What an optimal P, Q and G certificate looks like

Example 1: disulfane with its S2–H4 bond stretched to 2.40 Å, in 6-31G

Disulfane (H₂S₂, SMILES SS, with its heavy atoms numbered from the left), with its S2–H4 bond stretched from 1.34 to 2.40 Å. Its nuclei are fixed at these points, in Å:
S1 −0.084 −0.018 −1.026
S2 −0.028 0.122 1.013
H3 1.137 0.47 −1.284
H4 0.654 −2.129 1.49
We keep 14 electrons in 20 localized RHF/6-31G orbitals, and freeze 20 core electrons. Filled in Hartree–Fock: 1 = sp(S1), 2 = p(S1), 3 = σ(S1–S2), 4 = σ(S1–H3), 5 = s(S2), 6 = p(S2), 7 = σ(S2–H4). Empty: 8 = σ*(S1–S2), 9 = σ*(S1–H3), 10 = σ*(S2–H4). Outer (empty, and beyond the valence shells): 11–14 = s, px, py, pz on S1; 15–18 = s, px, py, pz on S2; 19 = s on H3; 20 = s on H4.

H is the Hamiltonian in these orbitals, defined by its integrals rounded to doubles, and E₀ is its lowest singlet energy, in this finite basis and not the continuum. Energies are in millihartree, measured from the Hartree–Fock energy, rounded to −795.95554 hartree. Hartree–Fock means the solution that our iterations reach, which need not be the lowest. Bounds are proved, rounding errors included, and other numbers are only computed. The bounds are rounded outwards, and the windows between them come from the printed numbers. A solve can stop short of its optimum, usually by under 0.1 millihartree, so two solves of the same program can differ slightly.

A lower bound L comes from a semidefinite program that writes H − L as a sum of squares, plus terms that vanish at this electron number and spin. The P, Q and G conditions supply the squares O†O in which O is a sum of terms a_p a_q (P), of terms a†_p a†_q (Q), or of terms a†_p a_q and a constant (G).

An upper bound comes from a trial state, for which we try two or more choices of orbitals and starting point, suggested by a rough solve of a larger program that also has squares of cubic operators, and keep the most promising. Apart from the bound, we compute the state's second-order perturbation correction, from a random sample of its terms if there are too many to sum.

A selected-CI trial state of about 1.8 million determinants in natural orbitals gives E₀ ≤ −189.0, and second-order perturbation theory would lower its energy by 0.27. P, Q and G give E₀ ≥ −231.4, so the window between the bounds is 42.4 wide.

Each condition splits into blocks by the spin of O. Singlet P has the terms b(p,q) = (a_p↑ a_q↓ + a_q↑ a_p↓)/√2 and b(p,p) = a_p↑ a_p↓, and singlet Q has their adjoints. Singlet G has e(p,q) = (a†_p↑ a_q↑ + a†_p↓ a_q↓)/√2. For a triplet block we show one spin component, which carries the weight of all three. Every term of G has its Hartree–Fock mean subtracted. A block's weight is the sum of its squared coefficients, its rank counts its orthogonal squares that weigh over 1 millihartree, and its slack is the mean of its squares in the trial state. The slacks add up to the window, apart from rounding. A spin multiplet of squares counts once in the rank, and in full in the weight.
block | rank | weight | slack
singlet P | 87 | 6300 | 3.58
triplet P | 57 | 10000 | 3.34
singlet Q | 24 | 2200 | 5.29
triplet Q | 7 | 410 | 0.94
singlet G | 102 | 14000 | 21.01
triplet G | 61 | 7400 | 8.20

Let Z be a block's Gram matrix, so that its squares sum to Σ Z_AB A†B over its terms A and B. A term's weight is Z_AA. Completing the square on A splits off Z_AA O†O, with O = Σ_B (Z_AB/Z_AA) B. The bound is tight only if O nearly annihilates the ground state. If Hartree–Fock dominates that state, O is built mostly of terms that annihilate Hartree–Fock, and uses the other terms X to cancel what correlation leaves. If X is nearly orthogonal to the rest of those, its best coefficient is about −Σ_B c_B ⟨X†B⟩/⟨X†X⟩, where the c_B are the coefficients of the terms that annihilate Hartree–Fock. Below, means are in the trial state, in thousandths.

Singlet P. Here are some of its heaviest terms.
term | orbitals | weight
b(20,20) | outer s(H4) | 550
b(20,10) | outer s(H4) and σ*(S2–H4) | 440
b(19,19) | outer s(H3) | 360
b(19,9) | outer s(H3) and σ*(S1–H3) | 280
b(19,4) | outer s(H3) and σ(S1–H3) | 230
b(9,9) | σ*(S1–H3) | 140
b(18,18) | outer pz(S2) | 130
b(14,14) | outer pz(S1) | 130

Complete the square on b(20,20). The largest term of O that doesn't annihilate Hartree–Fock is X = b(7,7), for σ(S2–H4), with ⟨X†X⟩ = 807. The largest that do are these.
term B | orbitals | coefficient | ⟨B†B⟩ | ⟨X†B⟩
b(20,20) | outer s(H4) | 1.00 | 0.074 | −7
b(20,10) | outer s(H4) and σ*(S2–H4) | 0.64 | 0.98 | 19
b(20,7) | outer s(H4) and σ(S2–H4) | −0.40 | 1.7 | −33
b(10,10) | σ*(S2–H4) | 0.23 | 183.2 | −328
b(10,7) | σ*(S2–H4) and σ(S2–H4) | −0.18 | 38.4 | 9
b(20,2) | outer s(H4) and p(S1) | −0.12 | 1.2 | 1
These suggest −(−1.00·7 + 0.64·19 + 0.40·33 − 0.23·328 − 0.18·9 − 0.12·1)/807 = 0.073 for the coefficient of X, and the certificate has 0.070.
With only the terms that annihilate Hartree–Fock, ⟨O†O⟩ would be 4.3. With all its terms it is 0.02.

Complete the square on b(19,4). The largest term of O that doesn't annihilate Hartree–Fock is X = b(4,4), for σ(S1–H3), with ⟨X†X⟩ = 980. The largest that do are these.
term B | orbitals | coefficient | ⟨B†B⟩ | ⟨X†B⟩
b(19,4) | outer s(H3) and σ(S1–H3) | 1.00 | 0.55 | −5
b(19,19) | outer s(H3) | −0.49 | 0.55 | −22
b(19,9) | outer s(H3) and σ*(S1–H3) | −0.47 | 0.33 | −15
b(9,4) | σ*(S1–H3) and σ(S1–H3) | 0.45 | 7.1 | −1
b(9,9) | σ*(S1–H3) | −0.29 | 13.1 | −97
b(12,1) | outer px(S1) and sp(S1) | 0.11 | 2.7 | 0
These suggest −(−1.00·5 + 0.49·22 + 0.47·15 − 0.45·1 + 0.29·97)/980 = −0.041 for the coefficient of X, and the certificate has −0.047.
With only the terms that annihilate Hartree–Fock, ⟨O†O⟩ would be 2.4. With all its terms it is 0.36.

Triplet P. Here are some of its heaviest terms.
term | orbitals | weight
a19↑ a4↑ | outer s(H3) and σ(S1–H3) | 940
a20↑ a7↑ | outer s(H4) and σ(S2–H4) | 810
a20↑ a10↑ | outer s(H4) and σ*(S2–H4) | 600
a16↑ a6↑ | outer px(S2) and p(S2) | 540
a11↑ a2↑ | outer s(S1) and p(S1) | 450
a15↑ a6↑ | outer s(S2) and p(S2) | 370
a17↑ a5↑ | outer py(S2) and s(S2) | 290
a15↑ a5↑ | outer s(S2) and s(S2) | 240

Complete the square on a19↑ a4↑. Its largest terms are these.
term B | orbitals | coefficient | ⟨B†B⟩
a19↑ a4↑ | outer s(H3) and σ(S1–H3) | 1.00 | 0.16
a9↑ a4↑ | σ*(S1–H3) and σ(S1–H3) | 0.31 | 4.5
a19↑ a6↑ | outer s(H3) and p(S2) | −0.18 | 1.0
a19↑ a9↑ | outer s(H3) and σ*(S1–H3) | −0.18 | 0.026
a19↑ a1↑ | outer s(H3) and sp(S1) | −0.12 | 0.98
a19↑ a3↑ | outer s(H3) and σ(S1–S2) | −0.08 | 1.0
a19↑ a12↑ | outer s(H3) and outer px(S1) | −0.08 | 0.0072
With only the terms that annihilate Hartree–Fock, ⟨O†O⟩ would be 0.12. With all its terms it is 0.12.

Complete the square on a15↑ a5↑. The largest term of O that doesn't annihilate Hartree–Fock is X = a7↑ a5↑, for σ(S2–H4) and s(S2), with ⟨X†X⟩ = 822. The largest that do are these.
term B | orbitals | coefficient | ⟨B†B⟩ | ⟨X†B⟩
a15↑ a5↑ | outer s(S2) and s(S2) | 1.00 | 1.5 | −16
a16↑ a6↑ | outer px(S2) and p(S2) | 0.88 | 0.85 | 0
a18↑ a5↑ | outer pz(S2) and s(S2) | 0.78 | 1.3 | −2
a17↑ a7↑ | outer py(S2) and σ(S2–H4) | −0.54 | 1.3 | 2
a18↑ a3↑ | outer pz(S2) and σ(S1–S2) | −0.40 | 0.88 | 0
a17↑ a10↑ | outer py(S2) and σ*(S2–H4) | −0.34 | 0.38 | −1
These suggest −(−1.00·16 − 0.78·2 − 0.54·2 + 0.34·1)/822 = 0.022 for the coefficient of X, and the certificate has 0.016.
With only the terms that annihilate Hartree–Fock, ⟨O†O⟩ would be 0.99. With all its terms it is 0.82.

Singlet Q. Here are some of its heaviest terms.
term | orbitals | weight
b(5,5)† | s(S2) | 380
b(1,1)† | sp(S1) | 320
b(4,4)† | σ(S1–H3) | 150
b(2,1)† | p(S1) and sp(S1) | 130
b(6,5)† | p(S2) and s(S2) | 130
b(2,2)† | p(S1) | 100
b(6,6)† | p(S2) | 100
b(3,3)† | σ(S1–S2) | 74

Complete the square on b(5,5)†. The largest term of O that doesn't annihilate Hartree–Fock is X = b(10,10)†, for σ*(S2–H4), with ⟨X†X⟩ = 790. The largest that do are these.
term B | orbitals | coefficient | ⟨B†B⟩ | ⟨X†B⟩
b(5,5)† | s(S2) | 1.00 | 4.1 | −21
b(6,6)† | p(S2) | 0.23 | 3.2 | −10
b(10,7)† | σ*(S2–H4) and σ(S2–H4) | 0.17 | 7.8 | 8
b(3,3)† | σ(S1–S2) | 0.15 | 10.3 | −3
b(7,7)† | σ(S2–H4) | 0.15 | 139.3 | −328
b(8,3)† | σ*(S1–S2) and σ(S1–S2) | −0.14 | 17.8 | 0
b(5,3)† | s(S2) and σ(S1–S2) | 0.12 | 3.1 | −2
b(15,5)† | outer s(S2) and s(S2) | −0.10 | 14.8 | −2
These suggest −(−1.00·21 − 0.23·10 + 0.17·8 − 0.15·3 − 0.15·328 − 0.12·2 + 0.10·2)/790 = 0.091 for the coefficient of X, and the certificate has 0.103.
With only the terms that annihilate Hartree–Fock, ⟨O†O⟩ would be 11.9. With all its terms it is 3.0.

Triplet Q. Here are some of its heaviest terms.
term | orbitals | weight
a†8↑ a†3↑ | σ*(S1–S2) and σ(S1–S2) | 140
a†9↑ a†4↑ | σ*(S1–H3) and σ(S1–H3) | 62
a†10↑ a†7↑ | σ*(S2–H4) and σ(S2–H4) | 26
a†8↑ a†5↑ | σ*(S1–S2) and s(S2) | 24
a†8↑ a†1↑ | σ*(S1–S2) and sp(S1) | 24
a†3↑ a†2↑ | σ(S1–S2) and p(S1) | 15

Complete the square on a†8↑ a†3↑. The largest term of O that doesn't annihilate Hartree–Fock is X = a†10↑ a†8↑, for σ*(S2–H4) and σ*(S1–S2), with ⟨X†X⟩ = 782. The largest that do are these.
term B | orbitals | coefficient | ⟨B†B⟩ | ⟨X†B⟩
a†8↑ a†3↑ | σ*(S1–S2) and σ(S1–S2) | 1.00 | 3.9 | −12
a†9↑ a†4↑ | σ*(S1–H3) and σ(S1–H3) | 0.46 | 3.0 | 0
a†8↑ a†5↑ | σ*(S1–S2) and s(S2) | 0.18 | 9.6 | 22
a†10↑ a†2↑ | σ*(S2–H4) and p(S1) | 0.16 | 5.9 | 0
a†18↑ a†5↑ | outer pz(S2) and s(S2) | −0.15 | 13.1 | 0
These suggest −(−1.00·12 + 0.18·22)/782 = 0.010 for the coefficient of X, and the certificate has 0.008.
With only the terms that annihilate Hartree–Fock, ⟨O†O⟩ would be 3.3. With all its terms it is 3.2.

Singlet G. Here are some of its heaviest terms.
term | orbitals | weight
e(4,19) | outer s(H3) → σ(S1–H3) | 480
e(4,9) | σ*(S1–H3) → σ(S1–H3) | 430
e(3,8) | σ*(S1–S2) → σ(S1–S2) | 390
e(4,4) | σ(S1–H3) | 370
e(6,16) | outer px(S2) → p(S2) | 320
e(2,13) | outer py(S1) → p(S1) | 280
e(9,9) | σ*(S1–H3) | 280
e(5,15) | outer s(S2) → s(S2) | 270

Complete the square on e(4,19). The largest term of O that doesn't annihilate Hartree–Fock is X = e(9,4), for σ(S1–H3) → σ*(S1–H3), with ⟨X†X⟩ = 981. The largest that do are these.
term B | orbitals | coefficient | ⟨B†B⟩ | ⟨X†B⟩
e(4,19) | outer s(H3) → σ(S1–H3) | 1.00 | 1.1 | −10
e(4,9) | σ*(S1–H3) → σ(S1–H3) | 0.24 | 14.0 | −97
e(4,4) | σ(S1–H3) | −0.21 | 26.7 | 1
e(9,9) | σ*(S1–H3) | −0.17 | 30.3 | 0
e(1,19) | outer s(H3) → sp(S1) | −0.17 | 0.14 | −6
e(6,19) | outer s(H3) → p(S2) | −0.15 | 0.061 | 1
e(9,19) | outer s(H3) → σ*(S1–H3) | −0.15 | 1.2 | −4
e(1,9) | σ*(S1–H3) → sp(S1) | −0.13 | 2.8 | 28
These suggest −(−1.00·10 − 0.24·97 − 0.21·1 + 0.17·6 − 0.15·1 + 0.15·4 − 0.13·28)/981 = 0.036 for the coefficient of X, and the certificate has 0.038.
With only the terms that annihilate Hartree–Fock, ⟨O†O⟩ would be 3.1. With all its terms it is 0.35.

Complete the square on e(3,8). The largest term of O that doesn't annihilate Hartree–Fock is X = e(8,3), for σ(S1–S2) → σ*(S1–S2), with ⟨X†X⟩ = 975. The largest that do are these.
term B | orbitals | coefficient | ⟨B†B⟩ | ⟨X†B⟩
e(3,8) | σ*(S1–S2) → σ(S1–S2) | 1.00 | 26.0 | −92
e(1,1) | sp(S1) | 0.50 | 14.7 | −1
e(5,5) | s(S2) | −0.41 | 17.9 | 1
e(4,4) | σ(S1–H3) | 0.40 | 26.7 | 0
e(2,2) | p(S1) | 0.40 | 43.8 | −11
e(9,9) | σ*(S1–H3) | 0.37 | 30.3 | 0
These suggest −(−1.00·92 − 0.50·1 − 0.41·1 − 0.40·11)/975 = 0.100 for the coefficient of X, and the certificate has 0.184.
With only the terms that annihilate Hartree–Fock, ⟨O†O⟩ would be 69.1. With all its terms it is 4.4.

Triplet G. Here are some of its heaviest terms.
term | orbitals | weight
a†4↓ a19↑ | outer s(H3) → σ(S1–H3) | 720
a†7↓ a20↑ | outer s(H4) → σ(S2–H4) | 420
a†10↓ a20↑ | outer s(H4) → σ*(S2–H4) | 350
a†4↓ a9↑ | σ*(S1–H3) → σ(S1–H3) | 290
a†5↓ a5↑ | s(S2) | 260
a†1↓ a1↑ | sp(S1) | 180
a†3↓ a8↑ | σ*(S1–S2) → σ(S1–S2) | 170
a†4↓ a4↑ | σ(S1–H3) | 160

Complete the square on a†4↓ a19↑. The largest term of O that doesn't annihilate Hartree–Fock is X = a†9↓ a4↑, for σ(S1–H3) → σ*(S1–H3), with ⟨X†X⟩ = 978. The largest that do are these.
term B | orbitals | coefficient | ⟨B†B⟩ | ⟨X†B⟩
a†4↓ a19↑ | outer s(H3) → σ(S1–H3) | 1.00 | 0.74 | 10
a†4↓ a9↑ | σ*(S1–H3) → σ(S1–H3) | 0.23 | 11.4 | 97
a†6↓ a19↑ | outer s(H3) → p(S2) | −0.10 | 0.036 | −2
a†9↓ a19↑ | outer s(H3) → σ*(S1–H3) | 0.10 | 0.92 | −4
a†19↓ a19↑ | outer s(H3) | −0.09 | 0.55 | 0
a†12↓ a19↑ | outer s(H3) → outer px(S1) | −0.08 | 1.0 | 0
These suggest −(1.00·10 + 0.23·97 + 0.10·2 − 0.10·4)/978 = −0.033 for the coefficient of X, and the certificate has −0.037.
With only the terms that annihilate Hartree–Fock, ⟨O†O⟩ would be 1.9. With all its terms it is 0.13.

Complete the square on a†5↓ a5↑. The largest term of O that doesn't annihilate Hartree–Fock is X = a†10↓ a5↑, for s(S2) → σ*(S2–H4), with ⟨X†X⟩ = 796. The largest that do are these.
term B | orbitals | coefficient | ⟨B†B⟩ | ⟨X†B⟩
a†5↓ a5↑ | s(S2) | 1.00 | 9.8 | −22
a†3↓ a5↑ | s(S2) → σ(S1–S2) | 0.34 | 21.1 | 12
a†15↓ a15↑ | outer s(S2) | 0.26 | 3.5 | 0
a†1↓ a1↑ | sp(S1) | −0.17 | 6.1 | 0
a†4↓ a4↑ | σ(S1–H3) | −0.17 | 4.7 | 0
a†9↓ a9↑ | σ*(S1–H3) | −0.14 | 4.1 | 0
a†7↓ a5↑ | s(S2) → σ(S2–H4) | 0.14 | 160.9 | −5
These suggest −(−1.00·22 + 0.34·12 − 0.14·5)/796 = 0.023 for the coefficient of X, and the certificate has 0.022.
With only the terms that annihilate Hartree–Fock, ⟨O†O⟩ would be 4.3. With all its terms it is 3.3.

Example 2: [HC≡C···H···SH]⁻ with H1 1.45 Å from C2 and 1.44 Å from S (singlet), in cc-pVDZ

The definitions and methods carry over from above, with every symbol now referring to this example.

The reacting complex [HC≡C···H···SH]⁻, with H1 1.45 Å from C2 and 1.44 Å from S, in a straight line. Its nuclei are fixed at these points, in Å:
H1 0.045 0.119 0
C2 0.019 −1.331 0
C3 −0.002 −2.524 0
H4 −0.02 −3.574 0
S 0.07 1.559 0
H6 −1.254 1.637 0
We keep 18 electrons in 54 localized RHF/cc-pVDZ orbitals, and freeze 14 core electrons. Filled in Hartree–Fock: 1 = σ(H1–C2), 2 = σ(H1–S), 3 = σ(C2–C3), 4 = π(C2–C3), 5 = πz(C2–C3), 6 = σ(C3–H4), 7 = sp(S), 8 = pz(S), 9 = σ(S–H6). Empty: 10 = σ*(C2–H1–S), 11 = σ*(C2–C3), 12 = π*(C2–C3), 13 = πz*(C2–C3), 14 = σ*(C3–H4), 15 = σ*(S–H6). Outer (empty, and beyond the valence shells): 16–19 = s, px, py, pz on H1; 20–28 = s, px, py, pz, dxy, dyz, dz², dxz, dx²−y² on C2; 29–37 = s, px, py, pz, dxy, dyz, dz², dxz, dx²−y² on C3; 38–41 = s, px, py, pz on H4; 42–50 = s, px, py, pz, dxy, dyz, dz², dxz, dx²−y² on S; 51–54 = s, px, py, pz on H6.

Energies are in millihartree, measured from the Hartree–Fock energy, rounded to −474.90765 hartree.

A selected-CI trial state of about 2 million determinants in localized orbitals gives E₀ ≤ −442.6, and second-order perturbation theory would lower its energy by 13.4. P, Q and G give E₀ ≥ −583.2, so the window between the bounds is 140.6 wide.

block | rank | weight | slack
singlet P | 968 | 67000 | 23.66
triplet P | 817 | 140000 | 19.41
singlet Q | 21 | 1500 | 6.50
triplet Q | 1 | 1.7 | 0.00
singlet G | 360 | 80000 | 65.93
triplet G | 219 | 40000 | 24.92

Singlet P. Here are some of its heaviest terms.
term | orbitals | weight
b(40,40) | outer py(H4) | 630
b(52,52) | outer px(H6) | 480
b(39,39) | outer px(H4) | 480
b(52,9) | outer px(H6) and σ(S–H6) | 460
b(17,17) | outer px(H1) | 430
b(53,53) | outer py(H6) | 420
b(19,19) | outer pz(H1) | 410
b(54,54) | outer pz(H6) | 410

Complete the square on b(40,40). The largest term of O that doesn't annihilate Hartree–Fock is X = b(6,6), for σ(C3–H4), with ⟨X†X⟩ = 976. The largest that do are these.
term B | orbitals | coefficient | ⟨B†B⟩ | ⟨X†B⟩
b(40,40) | outer py(H4) | 1.00 | 0.15 | −12
b(40,14) | outer py(H4) and σ*(C3–H4) | 0.24 | 0.041 | −4
b(38,14) | outer s(H4) and σ*(C3–H4) | 0.23 | 0.086 | −8
b(14,14) | σ*(C3–H4) | 0.23 | 5.6 | −71
b(38,38) | outer s(H4) | 0.17 | 0.39 | −19
These suggest −(−1.00·12 − 0.24·4 − 0.23·8 − 0.23·71 − 0.17·19)/976 = 0.035 for the coefficient of X, and the certificate has 0.056.
With only the terms that annihilate Hartree–Fock, ⟨O†O⟩ would be 2.1. With all its terms it is 0.14.

Complete the square on b(52,52). The largest term of O that doesn't annihilate Hartree–Fock is X = b(9,9), for σ(S–H6), with ⟨X†X⟩ = 974. The largest that do are these.
term B | orbitals | coefficient | ⟨B†B⟩ | ⟨X†B⟩
b(52,52) | outer px(H6) | 1.00 | 0.31 | −17
b(52,15) | outer px(H6) and σ*(S–H6) | 0.30 | 0.089 | −3
b(51,15) | outer s(H6) and σ*(S–H6) | 0.28 | 0.29 | −14
b(15,15) | σ*(S–H6) | 0.24 | 9.5 | −81
b(51,51) | outer s(H6) | 0.23 | 0.55 | −22
b(53,53) | outer py(H6) | 0.21 | 0.56 | −23
b(52,9) | outer px(H6) and σ(S–H6) | −0.18 | 0.58 | −5
b(51,9) | outer s(H6) and σ(S–H6) | −0.17 | 0.71 | −2
These suggest −(−1.00·17 − 0.30·3 − 0.28·14 − 0.24·81 − 0.23·22 − 0.21·23 + 0.18·5 + 0.17·2)/974 = 0.051 for the coefficient of X, and the certificate has 0.070.
With only the terms that annihilate Hartree–Fock, ⟨O†O⟩ would be 3.3. With all its terms it is 0.24.

Triplet P. Here are some of its heaviest terms.
term | orbitals | weight
a40↑ a6↑ | outer py(H4) and σ(C3–H4) | 2500
a52↑ a9↑ | outer px(H6) and σ(S–H6) | 1800
a39↑ a6↑ | outer px(H4) and σ(C3–H4) | 1700
a54↑ a9↑ | outer pz(H6) and σ(S–H6) | 1600
a53↑ a9↑ | outer py(H6) and σ(S–H6) | 1600
a18↑ a2↑ | outer py(H1) and σ(H1–S) | 1500
a17↑ a2↑ | outer px(H1) and σ(H1–S) | 1300
a19↑ a2↑ | outer pz(H1) and σ(H1–S) | 1300

Complete the square on a40↑ a6↑. Its largest terms are these.
term B | orbitals | coefficient | ⟨B†B⟩
a40↑ a6↑ | outer py(H4) and σ(C3–H4) | 1.00 | 0.030
a14↑ a6↑ | σ*(C3–H4) and σ(C3–H4) | −0.16 | 2.6
a37↑ a6↑ | outer dx²−y²(C3) and σ(C3–H4) | 0.16 | 1.0
a38↑ a6↑ | outer s(H4) and σ(C3–H4) | −0.12 | 0.077
a40↑ a38↑ | outer py(H4) and outer s(H4) | −0.11 | under 0.001
With only the terms that annihilate Hartree–Fock, ⟨O†O⟩ would be 0.02. With all its terms it is 0.02.

Complete the square on a39↑ a6↑. Its largest terms are these.
term B | orbitals | coefficient | ⟨B†B⟩
a39↑ a6↑ | outer px(H4) and σ(C3–H4) | 1.00 | 0.13
a40↑ a4↑ | outer py(H4) and π(C2–C3) | 0.16 | 0.39
a39↑ a14↑ | outer px(H4) and σ*(C3–H4) | −0.15 | 0.054
a14↑ a4↑ | σ*(C3–H4) and π(C2–C3) | −0.11 | 9.0
a39↑ a3↑ | outer px(H4) and σ(C2–C3) | −0.10 | 0.82
a38↑ a4↑ | outer s(H4) and π(C2–C3) | −0.08 | 1.1
a39↑ a1↑ | outer px(H4) and σ(H1–C2) | 0.07 | 0.84
a33↑ a6↑ | outer dxy(C3) and σ(C3–H4) | 0.06 | 1.1
With only the terms that annihilate Hartree–Fock, ⟨O†O⟩ would be 0.03. With all its terms it is 0.03.

Singlet Q. Here are some of its heaviest terms.
term | orbitals | weight
b(9,9)† | σ(S–H6) | 190
b(3,3)† | σ(C2–C3) | 170
b(7,7)† | sp(S) | 160
b(2,2)† | σ(H1–S) | 130
b(1,1)† | σ(H1–C2) | 97
b(5,3)† | πz(C2–C3) and σ(C2–C3) | 74
b(8,7)† | pz(S) and sp(S) | 74
b(4,3)† | π(C2–C3) and σ(C2–C3) | 74

Complete the square on b(9,9)†. The largest term of O that doesn't annihilate Hartree–Fock is X = b(15,15)†, for σ*(S–H6), with ⟨X†X⟩ = 978. The largest that do are these.
term B | orbitals | coefficient | ⟨B†B⟩ | ⟨X†B⟩
b(9,9)† | σ(S–H6) | 1.00 | 11.7 | −81
b(7,7)† | sp(S) | 0.16 | 7.9 | −31
b(8,8)† | pz(S) | 0.16 | 8.5 | −19
b(9,2)† | σ(S–H6) and σ(H1–S) | 0.10 | 1.9 | 11
b(2,2)† | σ(H1–S) | 0.10 | 8.4 | −14
b(15,7)† | σ*(S–H6) and sp(S) | 0.07 | 15.2 | −2
These suggest −(−1.00·81 − 0.16·31 − 0.16·19 + 0.10·11 − 0.10·14 − 0.07·2)/978 = 0.091 for the coefficient of X, and the certificate has 0.113.
With only the terms that annihilate Hartree–Fock, ⟨O†O⟩ would be 14.8. With all its terms it is 3.4.

Singlet G. Here are some of its heaviest terms.
term | orbitals | weight
e(6,40) | outer py(H4) → σ(C3–H4) | 1300
e(9,52) | outer px(H6) → σ(S–H6) | 910
e(9,54) | outer pz(H6) → σ(S–H6) | 890
e(9,53) | outer py(H6) → σ(S–H6) | 880
e(6,39) | outer px(H4) → σ(C3–H4) | 870
e(2,18) | outer py(H1) → σ(H1–S) | 840
e(3,11) | σ*(C2–C3) → σ(C2–C3) | 780
e(2,17) | outer px(H1) → σ(H1–S) | 750

Complete the square on e(6,40). The largest term of O that doesn't annihilate Hartree–Fock is X = e(14,6), for σ(C3–H4) → σ*(C3–H4), with ⟨X†X⟩ = 982. The largest that do are these.
term B | orbitals | coefficient | ⟨B†B⟩ | ⟨X†B⟩
e(6,40) | outer py(H4) → σ(C3–H4) | 1.00 | 0.47 | −3
e(6,14) | σ*(C3–H4) → σ(C3–H4) | −0.19 | 9.5 | −71
e(6,38) | outer s(H4) → σ(C3–H4) | −0.17 | 1.6 | −6
e(38,40) | outer py(H4) → outer s(H4) | −0.16 | 0.50 | 0
e(4,39) | outer px(H4) → π(C2–C3) | 0.12 | 0.37 | 12
These suggest −(−1.00·3 + 0.19·71 + 0.17·6 + 0.12·12)/982 = −0.013 for the coefficient of X, and the certificate has −0.021.
With only the terms that annihilate Hartree–Fock, ⟨O†O⟩ would be 1.2. With all its terms it is 0.15.

Complete the square on e(3,11). The largest term of O that doesn't annihilate Hartree–Fock is X = e(12,4), for π(C2–C3) → π*(C2–C3), with ⟨X†X⟩ = 964. The largest that do are these.
term B | orbitals | coefficient | ⟨B†B⟩ | ⟨X†B⟩
e(3,11) | σ*(C2–C3) → σ(C2–C3) | 1.00 | 8.2 | −52
e(3,28) | outer dx²−y²(C2) → σ(C2–C3) | −0.45 | 0.50 | 0
e(3,37) | outer dx²−y²(C3) → σ(C2–C3) | 0.42 | 0.54 | 3
e(4,12) | π*(C2–C3) → π(C2–C3) | 0.32 | 34.2 | −110
e(5,13) | πz*(C2–C3) → πz(C2–C3) | 0.32 | 34.1 | −116
These suggest −(−1.00·52 + 0.42·3 − 0.32·110 − 0.32·116)/964 = 0.128 for the coefficient of X, and the certificate has 0.143.
With only the terms that annihilate Hartree–Fock, ⟨O†O⟩ would be 52.2. With all its terms it is 2.2.

Triplet G. Here are some of its heaviest terms.
term | orbitals | weight
a†6↓ a40↑ | outer py(H4) → σ(C3–H4) | 1200
a†9↓ a52↑ | outer px(H6) → σ(S–H6) | 1200
a†6↓ a39↑ | outer px(H4) → σ(C3–H4) | 910
a†9↓ a53↑ | outer py(H6) → σ(S–H6) | 800
a†2↓ a18↑ | outer py(H1) → σ(H1–S) | 730
a†2↓ a19↑ | outer pz(H1) → σ(H1–S) | 490
a†2↓ a17↑ | outer px(H1) → σ(H1–S) | 470
a†3↓ a37↑ | outer dx²−y²(C3) → σ(C2–C3) | 460

Complete the square on a†6↓ a40↑. The largest term of O that doesn't annihilate Hartree–Fock is X = a†40↓ a6↑, for σ(C3–H4) → outer py(H4), with ⟨X†X⟩ = 983. The largest that do are these.
term B | orbitals | coefficient | ⟨B†B⟩ | ⟨X†B⟩
a†6↓ a40↑ | outer py(H4) → σ(C3–H4) | 1.00 | 0.32 | 12
a†6↓ a37↑ | outer dx²−y²(C3) → σ(C3–H4) | 0.15 | 0.32 | −5
a†3↓ a40↑ | outer py(H4) → σ(C2–C3) | −0.10 | 0.011 | −1
a†5↓ a41↑ | outer pz(H4) → πz(C2–C3) | 0.09 | 0.060 | 1
a†6↓ a35↑ | outer dz²(C3) → σ(C3–H4) | 0.09 | 0.37 | −3
These suggest −(1.00·12 − 0.15·5 + 0.10·1 + 0.09·1 − 0.09·3)/983 = −0.011 for the coefficient of X, and the certificate has −0.014.
With only the terms that annihilate Hartree–Fock, ⟨O†O⟩ would be 0.29. With all its terms it is 0.04.

Complete the square on a†2↓ a18↑. The largest term of O that doesn't annihilate Hartree–Fock is X = a†10↓ a2↑, for σ(H1–S) → σ*(C2–H1–S), with ⟨X†X⟩ = 970. The largest that do are these.
term B | orbitals | coefficient | ⟨B†B⟩ | ⟨X†B⟩
a†2↓ a18↑ | outer py(H1) → σ(H1–S) | 1.00 | 0.52 | −11
a†8↓ a19↑ | outer pz(H1) → pz(S) | 0.20 | 0.094 | −1
a†1↓ a18↑ | outer py(H1) → σ(H1–C2) | 0.20 | 0.28 | −5
a†2↓ a16↑ | outer s(H1) → σ(H1–S) | −0.18 | 0.36 | 4
a†2↓ a28↑ | outer dx²−y²(C2) → σ(H1–S) | −0.17 | 0.043 | −1
a†1↓ a28↑ | outer dx²−y²(C2) → σ(H1–C2) | 0.14 | 0.60 | −2
a†7↓ a18↑ | outer py(H1) → sp(S) | −0.14 | 0.061 | 3
These suggest −(−1.00·11 − 0.20·1 − 0.20·5 − 0.18·4 + 0.17·1 − 0.14·2 − 0.14·3)/970 = 0.014 for the coefficient of X, and the certificate has 0.021.
With only the terms that annihilate Hartree–Fock, ⟨O†O⟩ would be 0.79. With all its terms it is 0.29.